The ground-state spin of Cr₈ as a cubane with a dangling site on each vertex

All 8 sites are Cr³⁺ (s = 3/2). H = Σ J Sᵢ·Sⱼ over 10 bonds (model values, cm⁻¹):
J = 20 on 1–2, 1–3, 1–4, 2–3, 2–4, 3–4
J = 16 on 1–5, 2–6, 3–7, 4–8
Without diagonalizing, which total spin from 0 to 12 has the least energy E(S)? M is the total Sᶻ.

Bounds are rounded outwards (lower ones down, upper ones up) unless marked “about”. Differences and the percentage come from the printed bounds.

Lieb–Mattis fails on the loop 1–2–3–1, with its 3 antiferromagnetic bonds. A best collinear state turns 3, 4, 5, 6 down and frustrates 1–2, 3–4, for an energy −414 + 2×90 = −234 and |M| = 0.

S(A) sums the spins on the sites A, and a ⊗ b → c gives the sizes of two spins and of their sum. In a coupled state Sᵢ acts as gᵢS(A) (projection theorem), with g = 1 at first. Joining A to B adds the energy K times the product S(A)·S(B), where K = Σ J gᵢgⱼ over the bonds between them:
  Align S(1,8) to 3: g = 1/2.
  Align S(2,7) to 3: g = 1/2.
  Align S(3,6) to 3: g = 1/2.
  Align S(4,5) to 3: g = 1/2.
  S(1,8) with S(4,5), 3 ⊗ 3 → 0: product (0 − 12 − 12)/2 = −12, K = 20×(1/2)×(1/2) + 2×16×(1/2)×(1/2) = 13, energy −156.
  S(2,7) with S(3,6), 3 ⊗ 3 → 0: product (0 − 12 − 12)/2 = −12, K = 20×(1/2)×(1/2) + 2×16×(1/2)×(1/2) = 13, energy −156.
So min E ≤ −2×156 = −312, with S = 0. A matrix-product state certifies E(0) ≤ −327.88. Any sector with a lower bound above that is out.

Split H − 16M into solvable pieces, whose minima add up to a lower bound. M′ is a piece's own M:
  16 S₁·S₅ − 16M′ is least at 3/2 ⊗ 3/2 → 0: 16×(−3.75) − 16×0 = −60; likewise S₂·S₆, S₃·S₇ and S₄·S₈
  10 S(1,2,3,4)² is least at spin 0: 10×0 = 0
The pieces' fields total 16 on every site. Subtract the squares' s(s+1) terms, 150. The sum is −4×60 − 150 = −390, so at M = S, E(S) ≥ −390 + 16S. That reaches −327.88 at S ≈ 3.88, and excludes S ≥ 4.

A moment bound minimizes ⟨H⟩ requiring only ⟨O†O⟩ ≥ 0 for spin polynomials O of a given degree (at degree 3, scalars and vectors on connected sites), and that S² acts as S(S+1) in the moments used. Optimality adds two facts about a sector's lowest state: ⟨[H, Sᵢ·Sⱼ×Sₖ]⟩ = 0, and ⟨[O, [H, O]]⟩ ≥ 0 for O = Σ c Sᵢ·Sⱼ. Certified bounds on E(S) (costs are for S = 0), with a dash where one wasn't run:
S | multiplets | degree 1 (4 moments, <0.1 s) ≥ | degree 2 (36, <0.1 s) ≥ | + optimality (36, <0.1 s) ≥ | + degree 3 (94, 0.1 s) ≥ | trial ≤
0 | 364 | −390.01 | −332.68 | −332.24 | −328.59 | −327.88
1 | 1000 | −385.97 | −328.43 | −327.86 | −324.48 | −317.44
2 | 1400 | −377.70 | −319.36 | – | – | –
3 | 1505 | −364.73 | −304.43 | – | – | –
4 | 1351 | −346.32 | −282.11 | – | – | –
The spins not listed are already excluded.

Degree 1 removes none; degree 2 removes S = 2 and 3; optimality removes S = 1. E(0) is enclosed to 0.71 cm⁻¹ (0.22% of 327.88). So the ground state has S = 0, as the collinear state suggests. The lowest level of another spin lies between −324.48 + 327.88 = 3.4 and −317.44 + 328.59 = 11.15 cm⁻¹ higher. In H − hM, no higher spin crosses before h = 3.4 cm⁻¹, about 3.6 T at g = 2 (0.9337 cm⁻¹ per tesla).

Uncertified, symmetrized ⟨Sᵢ·Sⱼ⟩ at S = 0 in the last relaxation (trial state in brackets), for one bond of each symmetry class: −0.96 (−0.95) on 1–2, −3.34 (−3.34) on 1–5.